A Delsarte–Yudin test of a cyclic code of length 30 and dimension 8 over GF(2) as a ground state of −r on S²⁹

N = 256 classical particles lie on the unit sphere in ℝ³⁰, and r is the chord between two. The energy E sums −r over all 32640 pairs, and E₀ is its minimum. The candidate is the sequences of length 30 over GF(2) that obey the linear recurrence with characteristic polynomial z⁸ + z⁷ + z⁴ + z + 1, with each symbol replaced by ±1 and the whole vector normalized.

Bounds are rounded outwards (lower ones down, upper ones up). Unlike other decimals, differences from a bound (also as percentages) use its printed value, and shares of the slack are rounded so that they add up.

Words that differ in w places have the inner product 1 − (1/15)w. The code is linear, and listing it gives each word's partners as 6 at w = 10, 55 at w = 12, 60 at w = 14, 90 at w = 16, 30 at w = 18, 9 at w = 20, 5 at w = 24.

With t = x·y = 1 − r²/2, a pair has f(t) = −(2 − 2t)^(1/2). The zonal polynomials of S²⁹ are P₁ = t, P₂ = (30t² − 1)/29, P₃ = (32t³ − 3t)/29, P₄ = (1088t⁴ − 192t² + 3)/899, … Decimals are calculated from unrounded values, and then rounded.
t | partners n | f | P₂ | P₃ | P₄
−3/5 | 5 | −1.7888544 | 49/145 | −639/3625 | 46803/561875
−1/3 | 9 | −1.6329932 | 7/87 | −5/783 | −397/72819
−1/5 | 30 | −1.5491933 | 1/145 | 43/3625 | −1837/561875
−1/15 | 90 | −1.4605935 | −13/435 | 643/97875 | 0.0024117
1/15 | 60 | −1.3662601 | −13/435 | −643/97875 | 0.0024117
1/5 | 55 | −1.2649111 | 1/145 | −43/3625 | −1837/561875
1/3 | 6 | −1.1547005 | 7/87 | 5/783 | −397/72819
So E/N = ½ Σ n f = −180.02217. The candidate's structure factors S_k = 1 + Σ n P_k are S₁ = 0, S₂ = 0, S₃ = 0, S₄ = 1.4186, so it's a 3-design. Any configuration's S_k are sums of squares, and for h = Σ c_k P_k,
2E/N = 256c₀ − h(1) + Σ n (f − h) + Σ_(k≥1) c_k S_k.
A bound needs h ≤ f and c₁, c₂, … ≥ 0.

In an ideal 3-design, the 255 partners would have Σt = −1, Σt² = 113/15, Σt³ = −1. Gauss quadrature puts them at the roots of 3375t² + 435t − 98, that is at −0.2466, 0.1177, with weights 85.14, 169.86. Let h touch f nearby. The divided differences of f at −1/4, −1/4, 1/7, 1/7 are
order 0: −1.5811388, −1.5811388, −1.3093073, −1.3093073
order 1: 0.63245553, 0.6919347, 0.76376262
order 2: 0.15140151, 0.1828347
order 3: 0.080011742
Newton's products expand as
t + 1/4 = 1/4 + P₁
(t + 1/4)² = 23/240 + (1/2) P₁ + (29/30) P₂
(t + 1/4)²(t − 1/7) = 1/336 + (19/224) P₁ + (29/84) P₂ + (29/32) P₃
So h = −1.4082775 + 0.714943 P₁ + 0.1739779 P₂ + 0.072510641 P₃. The slack f − h = (t + 1/4)²(t − 1/7)² f⁽⁴⁾(ξ)/24 is nonnegative, like every derivative of f. Hence E₀/N ≥ (256c₀ − h(1))/2 ≈ (256 × (−1.4082775) − (−0.446846))/2, and
−180.0361 ≤ E₀/N ≤ −180.0221.

These bounds differ by 0.0140, which is 2.9% of the 0.485 saved over random positions. Of the slack, 42.7% comes from t = −3/5, 2.0% from t = −1/3, 1.4% from t = −1/5, 22.6% from t = −1/15, 6.5% from t = 1/15, 7.5% from t = 1/5 and 17.3% from t = 1/3.

Lower degrees give −180.67 (degree 1, contacts at −0.004) and −180.21 (degree 2, contacts at −1, 0.026).